Bounding an observable with 2-RDM conditions: one O–F σ bond and four lone pairs of oxygen difluoride with its O–F3 bond stretched to 2.10 Å

Oxygen difluoride (F₂O, SMILES FOF, with its heavy atoms numbered from the left), with its O–F3 bond stretched from 1.37 to 2.10 Å. It lies in the xy plane. We keep 10 electrons in 7 localized RHF/cc-pVDZ orbitals, and freeze the other 16. Filled in the mean field: 1 = s(O), 2 = pz(O), 3 = p(F3), 4 = pz(F3), 5 = σ(O–F3). Empty: 6 = σ*(O–F3), 7 = outer πz(O–F3). Outer orbitals lie beyond the valence shells.

H = Σ h_pq E_pq + ½ Σ (pq|rs)(E_pq E_rs − δ_qr E_ps), where E_pq = a_p†a_q + b_p†b_q, and a and b annihilate up and down electrons. Our bounds are for this finite model, defined by these rounded integrals, with h_pq = h_qp, (pq|rs) = (qp|rs) = (rs|pq) and all others zero. Repulsion integrals under 2 were replaced by their mean field. All energies are in millihartree.
h11 = −5409, h22 = −4834, h33 = −5268, h44 = −5270, h55 = −5126, h66 = −5017, h77 = −3191, h13 = 5, h15 = −161, h16 = −199, h24 = 6, h27 = 342, h35 = 4, h47 = 807, h56 = 237
(11|11) = 861, (11|22) = 795, (11|33) = 244, (11|44) = 244, (11|55) = 464, (11|66) = 564, (11|77) = 329, (22|22) = 844, (22|33) = 242, (22|44) = 243, (22|55) = 452, (22|66) = 545, (22|77) = 337, (33|33) = 916, (33|44) = 826, (33|55) = 570, (33|66) = 498, (33|77) = 580, (44|44) = 918, (44|55) = 570, (44|66) = 499, (44|77) = 627, (55|55) = 570, (55|66) = 551, (55|77) = 470, (66|66) = 580, (66|77) = 438, (77|77) = 501
(12|12) = 154, (15|15) = 56, (16|16) = 87, (17|17) = 9, (25|25) = 17, (26|26) = 25, (27|27) = 37, (34|34) = 46, (35|35) = 25, (36|36) = 20, (37|37) = 15, (45|45) = 25, (46|46) = 20, (47|47) = 140, (56|56) = 262, (57|57) = 12, (67|67) = 8
(11|15) = −13, (11|16) = −16, (11|24) = −4, (11|27) = −105, (11|35) = −3, (11|56) = 243, (22|15) = 5, (22|16) = 3, (22|24) = −4, (22|27) = −114, (22|56) = 229, (33|15) = 14, (33|16) = 36, (33|24) = −2, (33|27) = 5, (33|47) = −198, (33|56) = −268, (44|15) = 14, (44|16) = 36, (44|24) = −3, (44|27) = 6, (44|47) = −224, (44|56) = −268, (55|15) = 25, (55|16) = 38, (55|27) = −31, (55|47) = −101, (55|56) = −64, (66|15) = 14, (66|16) = 24, (66|24) = −3, (66|27) = −56, (66|47) = −89, (66|56) = 20, (77|15) = 13, (77|16) = 26, (77|24) = −2, (77|27) = −12, (77|47) = −118, (77|56) = −118
(12|17) = −23, (12|25) = 7, (12|26) = 8, (12|45) = 3, (12|57) = 6, (15|16) = 69, (15|27) = 4, (15|47) = 3, (15|56) = 2, (16|27) = 3, (16|47) = −5, (16|56) = −10, (24|47) = 2, (25|26) = 20, (25|67) = −3, (26|67) = −4, (27|47) = −2, (27|56) = −46, (34|37) = −13, (35|36) = −22, (45|46) = −22, (45|57) = −3, (45|67) = 7, (46|57) = 5, (46|67) = −7, (47|56) = 93, (57|67) = −5

We want two-sided bounds on A = E51, the one-electron density matrix element between s(O) and σ(O–F3), in the lowest singlet. Which conditions matter for it? The variational 2-RDM (two-electron reduced density matrix) lower bound, or bootstrap, is a semidefinite program. Its unknowns are the one- and two-body moments (expectation values), and it minimizes ⟨H⟩ under conditions that the true state meets. The moments that it finds, the minimizer, need not be those of any state. They can be taken real, and averaged over spin rotations and the changes of orbitals' signs that leave H unchanged. We start with the sum rules ⟨N⟩ = 10, ⟨E_pq N⟩ = 10⟨E_pq⟩ and ⟨S²⟩ = 0, and with ⟨O†O⟩ ≥ 0 for every O that removes two electrons (the P condition), adds two (Q) or moves one (G). To bound A, we minimize ⟨A⟩ or ⟨−A⟩ instead, with the ceiling ⟨H⟩ ≤ −29908.69, which is just above the energy of multireference CISD (up to two electrons moved from 2222200 or 2222020). We build several such CI states with the help of the exact eigenvector, and pick one with a small error. At each step we try further conditions, going on to larger ones, up to a limit, if none gains much. We shortlist them by their results, and from that list keep the cheapest that narrows the range at least nine tenths as much as the best. Tables also give the gain in the energy bound.

For orbital 1, say, α1 = a1†a1, β1 = b1†b1, α1′ = 1 − α1, n1 = E11, m1 = 2 − n1, S1 is its spin, and z1, s1 and d1 project on zero, single and double occupation. A configuration lists the number of electrons in each orbital. We compare with a trial state, here the lowest singlet eigenvector, at −29908.841. Its main configurations, with their weights rounded down, are 2222200 76.8%, 2222020 21.0%, 2222110 0.87%, 1222120 0.51%, 2220202 0.14%, 2221111 0.12%. Numbers are computed in floating point unless they are called proved. Proved bounds are rounded outwards. Unproved energies and gains can be off by 1 in their last digit, as we round them so that they add up. Working uses the printed numbers, an expectation value given without working uses the unrounded moments, and a 0 may be a small number rounded.

The trial state has ⟨A⟩ = 0.0480. Adding λA to H, made Hermitian, would change its energy by λ⟨A⟩ − ½χλ² to second order, with χ = 0.272 per hartree. So actual states with a small extra energy g can shift ⟨A⟩ by about √(2χg). P, Q and G bound the energy by −29912.173, which is g = 3.483 below the ceiling, and that suggests a range of ±0.0435. Diagonalizing H + λA for all λ shows that actual singlet states within that g shift it by −0.0423 and +0.0455 at most.

Step 1. The range is 0.0053 to 0.0921, a width of 0.0868. We always look at the end that is further from the trial state's value. Here that is the upper end, the minimizer of ⟨−A⟩. We show a few of the moments, rounded, in units of 10⁻⁴. We mostly pick ones that differ a lot from the trial state's, or that A or a test below depends on.
moment | meaning | trial state | minimizer
d7 | outer πz(O–F3) doubly occupied | 20 | 35
n6 | electrons in σ*(O–F3) | 4487 | 5148
m5n6 | holes in σ(O–F3) times electrons in σ*(O–F3) | 8679 | 9537
S5·S7 | spin correlation of σ(O–F3) and outer πz(O–F3) | 3 | 9
E51 | an electron from s(O) to σ(O–F3) | 480 | 921
E65 | an electron from σ(O–F3) to σ*(O–F3) | 557 | 507
E61E65 | electrons from s(O) to σ*(O–F3) and from σ(O–F3) to σ*(O–F3) | 893 | 1577
Against the trial state, the minimizer changes the terms of H that move no electrons by +19.77. Among the others, it saves most on moving an electron from s(O) to σ(O–F3) (−6.52), then an electron from σ(O–F3) to σ*(O–F3) (−4.22), then a pair from pz(F3) to outer πz(O–F3) (−2.07).

In the first two steps we search separately for broken equations ⟨[H, E_pq]⟩ = 0, and may reserve a numbered test for one of them, even if other kinds of test promise more. To find the other numbered tests, we scan thousands of simple inequalities at the minimizer, and pick a few that it breaks, favouring short ones with a large estimated gain.

(1) An eigenstate's energy doesn't change to first order when σ(O–F3) is rotated into s(O), so ⟨[H, E15]⟩ = 0. We write out the commutator's largest terms, with the moments as plain numbers, and add the others last.
⟨[H, E15]⟩ = ⟨−697 E51 + 90 m5 − 175 E61E65 − 19 m5n6 − 175 E61E56 + 50 z5 − 10 E65² + …⟩ = −697(0.0921) + 90(0.4811) − 175(0.1577) − 19(0.9537) − 175(−0.0896) + 50(0.2254) − 10(−0.8136) + (−2.38) ≈ −33.91, which is impossible.

(2) The spin of σ(O–F3) can couple to outer πz(O–F3) only while that holds one electron, and S5·S7 is −¾ in a singlet and ¼ in a triplet. So S5·S7 ≤ ¼ s7.
⟨¼ s7 − S5·S7⟩ = ¼(12) − 9 = −6, which is impossible. The trial state gives 2.4.

(3) W = S4·S7 − S5·S7 vanishes unless outer πz(O–F3) has an unpaired electron. If only orbital 4 has one too, W ≥ −¾, and if only 5 has, W ≥ −¼. If both have, W is 0 in the quartet and ±½√3 in the doublets. So, rounding down, W ≥ −⅞ s7.
⟨⅞ s7 + S4·S7 − S5·S7⟩ = ⅞(12) + (−11) − 9 = −9.5, which is impossible. The trial state gives 5.9.

Erdahl's T2 condition is ⟨O†O + OO†⟩ ≥ 0 for any sum O of products of a creator followed by two annihilators. The three-body terms cancel. Braces limit O to some orbitals. Three sets in braces give the orbitals for each of O's three factors. Doublet or quartet limits O to that spin. We can ask that a few orbitals have a positive reduced density matrix, with only the electron numbers and spins that the other orbitals can complete. Its higher moments are new unknowns, shared with any other condition on those orbitals. The Brillouin conditions are ⟨[H, E_pq]⟩ = 0, which holds in any eigenstate.
A condition's cost is its number of Lagrange multipliers: one for an equation or inequality, and r(r + 1)/2 for each spin block with r rows, which makes 3724 for P, Q and G.
To search for good orbitals for a type of condition, we estimate the gains of many choices for the end that we look at, solve with up to three of the most promising, and list the best for that end. Other candidates may just take the orbitals of a numbered test. In all we solve with 12 conditions, and list 8.
condition | cost | energy gain | least ⟨A⟩ | greatest ⟨A⟩ | width
(1) alone | 1 | 0.000 | 0.0280 | 0.0710 | 0.0430
(2) alone | 1 | 0.086 | 0.0057 | 0.0914 | 0.0857
(3) alone | 1 | 0.133 | 0.0061 | 0.0913 | 0.0852
Brillouin conditions | 21 | 0.000 | 0.0312 | 0.0652 | 0.0340
quartet T2 on {2,4,7} | 45 | 0.235 | 0.0068 | 0.0907 | 0.0839
density matrix of {4,5,7} | 91 | 0.166 | 0.0063 | 0.0910 | 0.0847
density matrices of {2,5,7} and {4,5,7} | 182 | 0.194 | 0.0065 | 0.0908 | 0.0843
quartet T2 on {5,7}†{2,5,6,7}{4,5,6,7} | 210 | 0.401 | 0.0079 | 0.0895 | 0.0816
The Brillouin conditions close 0% of the energy gap, but 61% of the range. We keep the Brillouin conditions.

Step 2. We look at the upper end, the minimizer of ⟨−A⟩.
moment | meaning | trial state | minimizer
d7 | outer πz(O–F3) doubly occupied | 20 | 34
n6 | electrons in σ*(O–F3) | 4487 | 5734
m5n6 | holes in σ(O–F3) times electrons in σ*(O–F3) | 8679 | 10834
E51 | an electron from s(O) to σ(O–F3) | 480 | 652
E65² | a pair from σ(O–F3) to σ*(O–F3) | −8068 | −8565

(4) The spin of outer πz(O–F3) can't pair fully with pz(O), pz(F3) and σ*(O–F3) at once. They have spin j ≤ 3/2, and its product with a spin ½ is at least −(j + 1)/2. So S7·(S2 + S4 + S6) ≥ −(5/4) s7.
⟨(5/4) s7 + S2·S7 + S4·S7 + S6·S7⟩ = (5/4)(12) + (−4) + (−9) + (−6) = −4, which is impossible. The trial state gives 7.4.

(5) This tests the amplitude for moving an electron from pz(O) to pz(F3) with the T2 operators u = b7†a4a7 and v = b7†a2a7, writing (u,v) for ⟨u†v + vu†⟩.
(u,u) = ⟨α4α7β7′ + α4′α7′β7⟩ = ⟨½ n7 − d7 + ⅔ S4·S7⟩ = ½(80) − 34 + ⅔(−9) = 0
(v,v) = ⟨α2α7β7′ + α2′α7′β7⟩ = ⟨½ n7 − d7 + ⅔ S2·S7⟩ = ½(80) − 34 + ⅔(−4) ≈ 3.3
(u,v) = ⟨a4†a2α7 − a4†a2β7⟩ = ⟨−⅙ E42n7 − ⅓ E72E47⟩ = −⅙(17) − ⅓(−21) ≈ 4.2
For O = 3u − 2v, (O,O) = 9(0) + 4(3.3) − 12(4.2) ≈ −37, which is impossible. The trial state gives 14.2.

T1 is like T2, but for products of three annihilators.
We solve with 11 conditions, and list 7.
condition | cost | energy gain | least ⟨A⟩ | greatest ⟨A⟩ | width
(4) alone | 1 | 0.030 | 0.0312 | 0.0651 | 0.0339
density matrix of {2,4,7} | 91 | 1.110 | 0.0337 | 0.0621 | 0.0284
(5) for every choice of orbitals | 210 | 0.095 | 0.0316 | 0.0650 | 0.0334
T1 on {2,4}{4,7}{2,4,5,6} | 238 | 0.548 | 0.0325 | 0.0638 | 0.0313
density matrix of {2,4,6,7} | 507 | 1.425 | 0.0347 | 0.0610 | 0.0263
quartet T1 | 630 | 0.000 | 0.0312 | 0.0652 | 0.0340
T1 on {2,4,5,6,7} | 875 | 0.679 | 0.0327 | 0.0636 | 0.0309
We keep the density matrix of {2,4,6,7}.

Step 3. We look at the lower end, the minimizer of ⟨A⟩.
moment | meaning | trial state | minimizer
m5 | holes in σ(O–F3) | 4392 | 3515
m5n6 | holes in σ(O–F3) times electrons in σ*(O–F3) | 8679 | 6958
E51 | an electron from s(O) to σ(O–F3) | 480 | 347
E65m4 | an electron from σ(O–F3) to σ*(O–F3), times holes in pz(F3) | 0 | −24
E74E65 | electrons from pz(F3) to outer πz(O–F3) and from σ(O–F3) to σ*(O–F3) | −615 | −844

(6) This tests the amplitude for moving an electron from σ(O–F3) to σ*(O–F3) with the T1 operators u = a4b5a7, v = a4b6a7 and w = a2a4b6.
(u,u) = ⟨α4β5α7 + α4′β5′α7′⟩ = ⟨½ n7 + ¼ m4m5 − ¼ m4n7 − ¼ m5n7 − ⅓ S4·S5 + ⅓ S4·S7 − ⅓ S5·S7⟩ = 11
(v,v) = ⟨α4β6α7 + α4′β6′α7′⟩ = ⟨½ m4 − ¼ m4n6 − ¼ m4n7 + ¼ n6n7 − ⅓ S4·S6 + ⅓ S4·S7 − ⅓ S6·S7⟩ = 10
(w,w) = ⟨α2α4β6 + α2′α4′β6′⟩ = ⟨½ n6 + ¼ m2m4 − ¼ m2n6 − ¼ m4n6 + ⅓ S2·S4 − ⅓ S2·S6 − ⅓ S4·S6⟩ = 1788
(u,v) = ⟨−b6†b5α4′ + b6†b5α7⟩ = ⟨−⅓ E65m4 + ⅓ E65n7 + ⅙ E64E45 + ⅙ E75E67⟩ = 10
(u,w) = ⟨a7†b5†b6a2⟩ = ⟨⅙ E52E76 + ⅓ E72E56⟩ = −58
(v,w) = ⟨−a7†a2α4′ + a7†a2β6⟩ = ⟨−⅙ E72m4 + ⅓ E72n6 − ⅙ E74E42 + ⅙ E62E76⟩ = 41
For O = 18u − 18v + w, (O,O) = 324(11) + 324(10) + 1788 − 648(10) + 36(−58) − 36(41) = −1452, which is impossible. The trial state gives 1123.

T2′ extends T2 by letting each of its two squares add its own single annihilators, on any of the same orbitals, to O. The stability condition is ⟨[O†, [H, O]]⟩ ≥ 0 for every combination O of the E_pq, which keeps N and S and so can't lower the energy.
We solve with 19 conditions, and list 10.
condition | cost | energy gain | least ⟨A⟩ | greatest ⟨A⟩ | width
(6) with any coefficients | 6 | 0.005 | 0.0348 | 0.0610 | 0.0262
T1 on {4}{2,7}{5,6} | 46 | 0.015 | 0.0348 | 0.0610 | 0.0262
doublet T1 on {4,6,7}{4,6,7}{2,5,6,7} | 351 | 0.124 | 0.0351 | 0.0609 | 0.0258
T1 on {4,6,7}{4,6,7}{2,5,6,7} | 379 | 0.124 | 0.0351 | 0.0609 | 0.0258
T2′ on {1,5,6} | 606 | 0.003 | 0.0347 | 0.0610 | 0.0263
density matrices of {1,4,5,6} and {4,5,6,7} | 1014 | 1.324 | 0.0397 | 0.0564 | 0.0167
stability condition | 1225 | 0.000 | 0.0347 | 0.0610 | 0.0263
quartet T2 on {1,4,5,6,7} | 1275 | 0.127 | 0.0352 | 0.0609 | 0.0257
T1 on {1,2,4,5,6,7} | 2695 | 0.261 | 0.0354 | 0.0605 | 0.0251
T2 on {1,4,5,6}†{1,5,6}{1,4,6,7} | 3906 | 0.089 | 0.0352 | 0.0609 | 0.0257
We keep the density matrices of {1,4,5,6} and {4,5,6,7}.

Step 4. We look at the upper end, the minimizer of ⟨−A⟩.
moment | meaning | trial state | minimizer
n6 | electrons in σ*(O–F3) | 4487 | 5037
m5n6 | holes in σ(O–F3) times electrons in σ*(O–F3) | 8679 | 9682
E51 | an electron from s(O) to σ(O–F3) | 480 | 564
E65 | an electron from σ(O–F3) to σ*(O–F3) | 557 | 528
E65² | a pair from σ(O–F3) to σ*(O–F3) | −8068 | −8345

A triangle inequality says that the probabilities of an occupation pattern on three spin orbitals and of its opposite have a nonnegative sum.
We solve with 23 conditions, and list 10. From a long list like this one we also drop some at random, but never the best of all for that end.
condition | cost | energy gain | least ⟨A⟩ | greatest ⟨A⟩ | width
quartet T2 on {2,3,5,6} | 300 | 0.002 | 0.0397 | 0.0564 | 0.0167
density matrix of {2,3,6,7} | 507 | 0.121 | 0.0404 | 0.0556 | 0.0152
all triangle inequalities | 728 | 0.000 | 0.0397 | 0.0564 | 0.0167
stability condition | 1225 | 0.000 | 0.0397 | 0.0564 | 0.0167
T2′ on {1,2,3,4,5}†{6,7}{5,6,7} | 1605 | 0.011 | 0.0398 | 0.0561 | 0.0163
T1 on {2,3,4,5,6,7} | 2695 | 0.002 | 0.0398 | 0.0564 | 0.0166
T2 on {1,2,3,6}†{3,5,6}{2,3,6,7} | 3906 | 0.049 | 0.0400 | 0.0561 | 0.0161
T2 on {2,3,5,7}†{2,3,7}{1,3,5,6} | 5268 | 0.055 | 0.0400 | 0.0561 | 0.0161
T2′ on {1,2,3,5,6}†{2,3,5}{5,6,7} | 5573 | 0.029 | 0.0398 | 0.0563 | 0.0165
T2′ on {1,2,3,4,5,6,7}†{5,6}{2,3,4,5,6,7} | 13951 | 0.209 | 0.0412 | 0.0548 | 0.0136
We keep T2′ on {1,2,3,4,5,6,7}†{5,6}{2,3,4,5,6,7}.

For comparison, we add whole conditions to P, Q and G in place of ours.
condition | cost | energy gap | width | width with the Brillouin conditions too
all of T1 | 6958 | 2.368 | 0.0741 | 0.0295
all of T2′ | 74781 | 0.185 | 0.0271 | 0.0108

For the conditions that we kept, the Lagrange multipliers write A and −A as constants plus terms with nonnegative expectation values (sum-of-squares certificates, too long to print). Rounding them and the trial state, checking in exact arithmetic and rounding the result outwards proves 0.0411 ≤ ⟨A⟩ ≤ 0.0548.